The scattering parameter of the finite-range potential (1 − r²)² in the d wave, bounded by its Born series

In the continuum in three dimensions, H = −∇² + g v(r) (ħ = 1, mass ½), with v(r) = (1 − r²)² for r < 1 and v = 0 beyond. At zero energy and ℓ = 2 the radial function R approaches r² − a/r³. How tightly do N Born terms confine a at g = −67 and g = 800, and what changes with ℓ = 3?

Bounds are rounded outwards (lower ones down, upper ones up), as is the limit on the eigenvalues x, but coefficients in formulas go to the nearest. Percentages, except shares of μ, come from the printed numbers.

Expand R/r² = Σ(−g)ⁿfₙ from the free solution f₀ = 1. Later orders are bounded and solve −fₙ₊₁″ − 6fₙ₊₁′/r = v fₙ with fₙ₊₁′(1) = −5fₙ₊₁(1). Then a = m₀g − m₁g² + m₂g³ − …, with mₙ = fₙ₊₁(1).

v f₀ = 1 − 2r² + r⁴
f₁ = 1/30 − r²/14 + r⁴/18 − r⁶/66
m₀ = 8/3465 ≈ 0.002308802
v f₁ = 1/30 − 29r²/210 + 73r⁴/315 − 137r⁶/693 + 17r⁸/198 − r¹⁰/66
f₂ = 281/415800 − r²/420 + 29r⁴/7560 − 73r⁶/20790 + 137r⁸/72072 − 17r¹⁰/29700 + r¹²/13464
m₁ = 256/11486475 ≈ 0.00002228708
m₂ ≈ 2.725603×10⁻⁷, m₃ ≈ 3.578920×10⁻⁹, m₄ ≈ 4.820854×10⁻¹¹, m₅ ≈ 6.558525×10⁻¹³, m₆ ≈ 8.958496×10⁻¹⁵

These are moments of a positive measure μ on the eigenvalues x of the Birman–Schwinger kernel K = √v (−∇²)⁻¹ √v, and a = ∫ g dμ/(1 + gx). Here Tr K = 1/30 ≈ 0.033333 and Tr K³ = 181/64324260 ≈ 2.8139×10⁻⁶, which exceeds each x³, so 0 < x < 1/70. For g > −70, Jensen's inequality for dμ shows that (8g/3465)/(1 + 32g/3315) is below a for repulsion and above it for attraction. For x dμ it gives a ≤ 8g/3465 − (256g²/11486475)/(1 + 18518g/1514205). For (1 − 70x)dμ, whose mean is (m₁ − 70m₂)/(m₀ − 70m₁) ≈ 0.00428454, it gives a ≥ 0.00106945g/(1 + 0.00428454g) + 0.00123935g/(1 + g/70). With m₀m₂ − m₁² ≈ 1.3257×10⁻¹⁰, m₀m₃ − m₁m₂ ≈ 2.1884×10⁻¹² and m₁m₃ − m₂² ≈ 5.4746×10⁻¹⁵, the two-point Gauss rule sharpens the first formula to (8g/3465 + 0.0000158252g²)/(1 + 0.0165074g + 0.0000412945g²). Decimals are shown rounded, while these formulas, the Born sums and the bounds use unrounded ones. The tables use such rules for N moments, fixing nodes at the ends of the range as needed (Radau, Lobatto), and gaps are relative to a as found by direct integration.

At g = −67 the sector has no bound state, since 67 < 70:
N | Born sum | lower | upper | gap
1 | −0.1547 | −3.61 | −0.15 | 290%
2 | −0.2547 | −2.49 | −0.43 | 173%
3 | −0.3367 | −2.04 | −0.70 | 112%
4 | −0.4088 | −1.90 | −1.05 | 71%
5 | −0.4739 | −1.71 | −1.162 | 46%
6 | −0.5332 | −1.47 | −1.1897 | 24%
7 | −0.5875 | −1.240 | −1.19233 | 4.0%
Direct integration (uncertified) gives −1.19265, so the four-term sum misses by 66% and the Gauss rule by 12%.

At g = 800 the series diverges, its radius being below m₀/m₁ ≈ 103.6:
N | Born sum | lower | upper | gap
1 | 1.847 | 0.148 | 1.85 | 525%
2 | −12.42 | 0.211 | 0.700 | 151%
3 | 127.1 | 0.273 | 0.525 | 78%
4 | −1339 | 0.294 | 0.409 | 35%
5 | 14460 | 0.303 | 0.353 | 15%
6 | −157500 | 0.3188 | 0.345 | 8.1%
7 | 1721000 | 0.3198 | 0.3274 | 2.3%
Direct integration (uncertified) gives 0.3241, so the upper bound has 74% of the slack at N = 4. The hard sphere's a ≤ 1 beats the upper bound up to N = 1.

With ℓ = 3, R approaches r³ − a/r⁴, R/r³ = Σ(−g)ⁿfₙ, f₀ = 1 and −fₙ₊₁″ − 8fₙ₊₁′/r = v fₙ with fₙ₊₁′(1) = −7fₙ₊₁(1):
v f₀ = 1 − 2r² + r⁴
f₁ = 1/42 − r²/18 + r⁴/22 − r⁶/78
m₀ = 8/9009 ≈ 0.0008880009
v f₁ = 1/42 − 13r²/126 + 125r⁴/693 − 205r⁶/1287 + 61r⁸/858 − r¹⁰/78
f₂ = 2491/7567560 − r²/756 + 13r⁴/5544 − 125r⁶/54054 + 41r⁸/30888 − 61r¹⁰/145860 + r¹²/17784
m₁ = 256/61108047 ≈ 4.189301×10⁻⁶
m₂ ≈ 2.734923×10⁻⁸, m₃ ≈ 1.996890×10⁻¹⁰
Now Tr K = 1/42 ≈ 0.023810 and Tr K² = 173/1891890 ≈ 0.000091443, so 0 < x < 1/104. For g > −104, 0.000654815g/(1 + 0.00297356g) + 0.000233186g/(1 + g/104) ≤ a ≤ 8g/9009 − (256g²/61108047)/(1 + 33818g/5180175). At g = −67 that is −0.0988 ≤ a ≤ −0.0929, around the integrated −0.09491, a gap of 6.2% instead of 112%. The Gauss rule (8g/9009 + 4.08309×10⁻⁶ g²)/(1 + 0.00931574g + 0.0000131500g²) gives a ≤ −0.09466. Numerically, the largest x is 1/125.7 instead of 1/73.00, and its share of μ 41% instead of 59%.